The order of the low levels of He₂H₂⁴⁺ (trans chain, R = 1.5 bohr)

Two electrons move in the continuum around fixed nuclei: H(1), He(1), He(2) and H(2) form a chain with bonds R, bond angles of 120° and a dihedral angle of 180°, where R = 1.5. In atomic units Ĥ = h₁ + h₂ + 1/r₁₂, with h = −∇²/2 − 1/r_H(1) − 2/r_He(1) − 2/r_He(2) − 1/r_H(2). Energies omit the nuclear repulsion, 2·2/1.5 + 4/1.5 + 2·2/2.598 + 1/3.969 ≈ 7.125. The point group is C2h, with H(1) at (1.50, 1.30, 0), He(1) at (0.75, 0, 0), He(2) at (−0.75, 0, 0) and H(2) at (−1.50, −1.30, 0). Levels are numbered 1¹Ag, 2¹Ag, … in each sector. How much of their order can be proved?

Bounds are rounded outwards (lower ones down, upper ones up). Gaps come from the printed numbers.

The states of h below −0.9 are counted by the eigenvalues above 1 of its Birman–Schwinger kernel. Expanding that in 2024 Sturmians, with a bound on the rest, shows that eigenvalue number 28 is at most 0.983, so there are only 27: 9×ag + 9×bu + 5×au + 4×bg. Gaussian orbitals |i⟩ approximate those, and au + bu + 3×ag + bg more allow for correlation. Bounds on their residuals prove h ≥ Σ eᵢ|i⟩⟨i| − 0.9(1 − P), where P projects on all 33. These are the main ones used below, with their radius about the centre of charge, their mean inverse distance from each kind of centre (which shows where they sit) and their e:

orbital | √⟨r²⟩ | ⟨1/r_H(1)⟩ | ⟨1/r_He(1)⟩ | e
1ag | 0.982 | 0.53 | 1.39 | −4.687
1bu | 1.20 | 0.56 | 1.39 | −3.897
2bu | 1.76 | 0.64 | 0.70 | −2.660
2ag | 2.12 | 0.80 | 0.61 | −2.479
1au | 1.7 | 0.45 | 0.69 | −2.428
3bu | 2.4 | 0.57 | 0.63 | −1.957
3ag | 2.0 | 0.46 | 0.67 | −1.941
4ag | 2.3 | 0.44 | 0.56 | −1.868
1bg | 2.3 | 0.46 | 0.54 | −1.766

Without repulsion a configuration has its bare energy, the sum of its e. A state with an electron outside P is only known to lie above −4.687 − 0.9 = −5.587, a ceiling on every bound from these orbitals. Bazley's projection restores part of the repulsion: by Cauchy–Schwarz, 1/r₁₂ is at least the operator that is (Q r₁₂ Q)⁻¹ on a set Q of configurations and 0 elsewhere, so that replacement lowers every level. Here Q holds all 1089 products, and the true Ĥ in the same space gives upper bounds (20 s). Each gap is relative to the level's distance below the one-electron ion at −4.685.

level | leading configuration (uncertified) | its bare energy | lower | upper | gap
1¹Ag | (1ag)² 94% | −4.687 − 4.687 = −9.374 | −8.480 | −8.427 | 1.4%
1³Bu | 1ag 1bu 99% | −4.687 − 3.897 = −8.584 | −7.979 | −7.960 | 0.58%
1¹Bu | 1ag 1bu 93% | −4.687 − 3.897 = −8.584 | −7.509 | −7.389 | 4.4%
2¹Ag | (1bu)² 89% | −3.897 − 3.897 = −7.794 | −6.960 | −6.870 | 4.1%
2³Bu | 1ag 2bu 97% | −4.687 − 2.660 = −7.347 | −6.803 | −6.776 | 1.3%
2¹Bu | 1ag 2bu 91% | −4.687 − 2.660 = −7.347 | −6.724 | −6.656 | 3.5%
1³Ag | 1ag 2ag 97% | −4.687 − 2.479 = −7.166 | −6.682 | −6.662 | 1.0%
3¹Ag | 1ag 2ag 92% | −4.687 − 2.479 = −7.166 | −6.630 | −6.592 | 2.0%
1³Au | 1ag 1au 97% | −4.687 − 2.428 = −7.115 | −6.542 | −6.525 | 0.92%
1¹Au | 1ag 1au 94% | −4.687 − 2.428 = −7.115 | −6.462 | −6.426 | 2.1%
3³Bu | 1ag 3bu 94% | −4.687 − 1.957 = −6.644 | −6.183 | −6.161 | 1.5%
3¹Bu | 1ag 3bu 82% | −4.687 − 1.957 = −6.644 | −6.146 | −6.105 | 2.9%
2³Ag | 1ag 3ag 57% | −4.687 − 1.941 = −6.628 | −6.127 | −6.108 | 1.3%
4¹Ag | 1ag 4ag 78% | −4.687 − 1.868 = −6.555 | −6.099 | −6.069 | 2.2%
3³Ag | 1ag 4ag 51% | −4.687 − 1.868 = −6.555 | −6.095 | −6.071 | 1.7%
5¹Ag | 1ag 3ag 77% | −4.687 − 1.941 = −6.628 | −6.076 | −6.033 | 3.2%
1¹Bg | 1ag 1bg 84% | −4.687 − 1.766 = −6.453 | −6.010 | −5.994 | 1.2%
4³Ag | 1bu 2bu 87% | −3.897 − 2.660 = −6.557 | −6.003 | −5.971 | 2.5%
1³Bg | 1ag 1bg 92% | −4.687 − 1.766 = −6.453 | −6.001 | −5.983 | 1.4%

The same calculation puts every other level at −5.925 or above, so exactly 10·1 + 9·3 = 37 states lie lower, counting each level's spin and spatial degeneracy. The proved order is 1¹Ag < 1³Bu < 1¹Bu < 2¹Ag < 2³Bu < {2¹Bu, 1³Ag} < 3¹Ag < 1³Au < 1¹Au < 3³Bu < {3¹Bu, 2³Ag} < {4¹Ag, 3³Ag, 5¹Ag} < {1¹Bg, 4³Ag, 1³Bg}, with overlapping enclosures in braces.

Separate Temple–Lehmann bounds with correlated Gaussians narrow 1¹Ag to [−8.4341894, −8.4341766], 1³Bu to [−7.9622025, −7.9621844] and 1¹Bu to [−7.4069851, −7.4069060].

Where one configuration makes up at least half of both a triplet and a singlet of the same symmetry, the best of these enclosures test Hund's rule. The means are those of the pure configuration in each spin:

configuration | levels | ⟨r₁₂⟩ | ⟨1/r₁₂⟩ | singlet − triplet | lower level
1ag 1bu | 1³Bu, 1¹Bu | 1.78, 1.03 | 0.634, 1.32 | [0.5551993, 0.5552965] | triplet
1ag 2bu | 2³Bu, 2¹Bu | 1.97, 1.77 | 0.592, 0.741 | [0.052, 0.147] | triplet
1ag 2ag | 1³Ag, 3¹Ag | 2.20, 2.14 | 0.524, 0.630 | [0.032, 0.090] | triplet
1ag 1au | 1³Au, 1¹Au | 1.89, 1.69 | 0.615, 0.761 | [0.063, 0.116] | triplet
1ag 3bu | 3³Bu, 3¹Bu | 2.38, 2.34 | 0.506, 0.601 | [0.015, 0.078] | triplet
1ag 3ag | 2³Ag, 5¹Ag | 2.09, 2.05 | 0.564, 0.646 | [0.032, 0.094] | triplet
1ag 4ag | 3³Ag, 4¹Ag | 2.32, 2.29 | 0.506, 0.571 | [−0.028, 0.026] | undecided
1ag 1bg | 1³Bg, 1¹Bg | 2.31, 2.29 | 0.508, 0.546 | [−0.027, 0.007] | undecided